Error bounds on the electric field gradient at Cl5 in oxalyl chloride

Oxalyl chloride, C₂Cl₂O₂, has the SMILES ClC(=O)C(Cl)=O, whose order numbers its heavy atoms. It is held planar, with these (y, z) in Å and their images under (y, z) → (−y, −z): Cl1 (0.65, 2.05), C2 (−0.40, 0.66), O3 (−1.59, 0.71). Ĥ is the Coulomb Hamiltonian of 10 electrons (52 more are frozen) in 9 orbitals: 12bu² 3bg² 3au² 12ag² 13ag² of Hartree–Fock (RHF) in cc-pVDZ, and the span of their 4 most occupied MP2 natural virtuals. Its rounded integrals define a finite-basis problem, not the continuum one. Energies are in mEh, with totals counted from E(RHF) = −1144.464 Eh. The Fock levels are 12bu −513, 3bg −501, 3au −490, 12ag −489, 13ag −469, 4au 225, 13bu 384, 4bg 560 and 14ag 632. Percentages are uncertified weights of vectors in excitations i → a of the RHF determinant (only the largest are listed).

ψ is the lowest of 1368 ¹Ag states (in C₂h), and A is the electric field gradient at Cl5, Σq(3x² − r²)/r⁵ over all other charges q, about that nucleus, averaged over its C₂h images (in a.u.). Operators are projected on these states. Enclose ⟨A⟩ in ψ from the means E, a and standard deviations σ, Δ of Ĥ, A in trial states φ: the normalized Møller–Plesset wavefunctions through a given order. A sharp floor under the second level may be used. Bounds are rounded outwards. Widths are taken from the printed bounds; other table entries, intermediate steps and diagnostics use unrounded values.

As an exception, ratios quoted in the text come from the printed numbers. Bounds on sin θ and the margin after ± are rounded up, and the worst-case cos θ down.

The one-electron matrix of A has the rounded eigenvalues −3.27, −2.93, −0.02, −0.01, 0.04, 0.69, 0.72, 1.32, 1.34, and the nuclei and frozen electrons add 1.23. Filling the unrounded ones from either end with 5 pairs gives A₋ = −11.2 ≤ A ≤ A₊ = 9.5. Shell by shell, RHF gives 1.231 (nuclei and frozen electrons) + 2×1.269 (12bu) − 2×2.084 (3bg) − 2×2.194 (3au) + 2×1.228 (12ag) + 2×0.527 (13ag) ≈ −1.28. The determinant's Δ² = 2×1.53² (3au → 4au) + 2×1.33² (3bg → 4bg) + 2×0.385² (13ag → 14ag) + … ≈ 2.93², and its σ² = 181² is 13% 3bg 3au → 4au 4bg, 10% 12bu 12ag → 13bu 14ag and 9.0% 3bg 13ag → 4au 13bu. The second ¹Ag level (94% 3au → 4au), rounded down, is β = 492. A verified Cholesky factorization of Ĥ − β plus a rank-one term proves that only ψ lies below it (this step needs the whole matrix, and is not timed below).

Write ψ = φ cos θ + χ sin θ, with χ ⊥ φ. Any admixture of levels above β adds to the spread of φ's energy, so (Temple, Eckart) tan θ ≤ σ/(β − E), which for order 1 is 50.23/(492 + 21.7): at worst, sin θ = 0.09732 and cos θ = 0.9952. If B ⪰ 0 has mean b in φ, Cauchy–Schwarz gives ⟨B⟩ ≥ ⟨ψ|B|φ⟩²/b ≥ (b cos θ − Δ sin θ)²/b for a positive bracket (Weinhold). Here a = −1.27 and Δ = 2.847. For B = A + 11.2 the bracket is 9.93×0.9952 − 2.847×0.09732 = 9.61, so ⟨A⟩ ≥ −11.2 + 9.61²/9.93 > −2.0. For B = 9.5 − A the bracket is 10.77×0.9952 − 2.847×0.09732 = 10.44, so ⟨A⟩ ≤ 9.5 − 10.44²/10.77 ≈ −0.6. Without Δ, the bound a ± (A₊ − A₋) sin θ = −1.27 ± 2.02 is 2.9 times as wide.

The same steps for each trial state, with the milliseconds taken to find it, give:
φ | dimension | ms | E | σ | a | Δ | sin θ ≤ | lower | upper
RHF | 1 | <0.1 | 0.0 | 181 | −1.28 | 2.93 | 0.345 | −4.3 | 1.9
order 1 | 66 | 1 | −21.7 | 50.2 | −1.27 | 2.85 | 0.0974 | −2.0 | −0.6
order 2 | 717 | 3 | −23.4 | 16.9 | −1.22 | 2.83 | 0.0329 | −1.42 | −1.02
order 3 | 1322 | 3 | −23.6 | 6.06 | −1.20 | 2.83 | 0.0118 | −1.27 | −1.13
order 4 | 1368 | 4 | −23.6 | 2.20 | −1.190 | 2.82 | 0.00427 | −1.215 | −1.165
order 6 | 1368 | 5 | −23.6 | 0.288 | −1.1855 | 2.82 | 0.000560 | −1.1887 | −1.1823
order 8 | 1368 | 7 | −23.6 | 0.0360 | −1.18509 | 2.82 | 6.99×10⁻⁵ | −1.18549 | −1.18469

The RHF value, −1.276251, is first excluded by order 3, and order 8 proves that correlation in this space raises ⟨A⟩ by 0.09076 to 0.09157 a.u. ⟨A⟩ is negative, as order 1 is the first to prove. The width at order 8 is 0.88% of 0.0912, the distance from RHF's −1.2763 to the uncertified true −1.1851.

Diagonalization (uncertified) gives E₀ = −23.59 and ⟨A⟩ = −1.185066, and locates the slack. For some of the trial states, the table compares the bound on sin θ that an exact E₀ would allow with the true value, and then shows what the error χ is made of and how much it changes ⟨A⟩:
φ | E − E₀ | Eckart's √((E − E₀)/(β − E₀)) | true sin θ | χ | cosine of χ and (A − a)φ | linear term, sin 2θ ⟨χ, Aφ⟩ | ⟨A⟩ − a
order 1 | 1.9 | 0.062 | 0.041 | 75% doubles | 0.36 | 0.084 | 0.084
order 2 | 0.21 | 0.021 | 0.014 | 56% doubles | 0.48 | 0.038 | 0.038
order 3 | 0.026 | 0.0071 | 0.0049 | 46% doubles | 0.52 | 0.014 | 0.014
order 4 | 0.0032 | 0.0025 | 0.0017 | 41% doubles | 0.52 | 0.0049 | 0.0049
order 6 | 4.7×10⁻⁵ | 0.00031 | 0.00019 | 36% doubles | 0.43 | 0.00045 | 0.00045

At order 2, the bound on sin θ is 2.4 times the truth: it allows for an error only 516 above E₀, while the root-mean-square excitation is 1200.

With order 8's sin θ ≤ 6.99×10⁻⁵, other observables are bounded too:
observable | range | RHF | a | Δ | lower | upper
occupation of 4au, the number of electrons in that orbital | [0, 2] | 0 | 0.011790 | 0.131 | 0.011772 | 0.011809
number of promoted electrons, the total occupation of the orbitals that RHF leaves empty | [0, 8] | 0 | 0.035236 | 0.264 | 0.035198 | 0.035273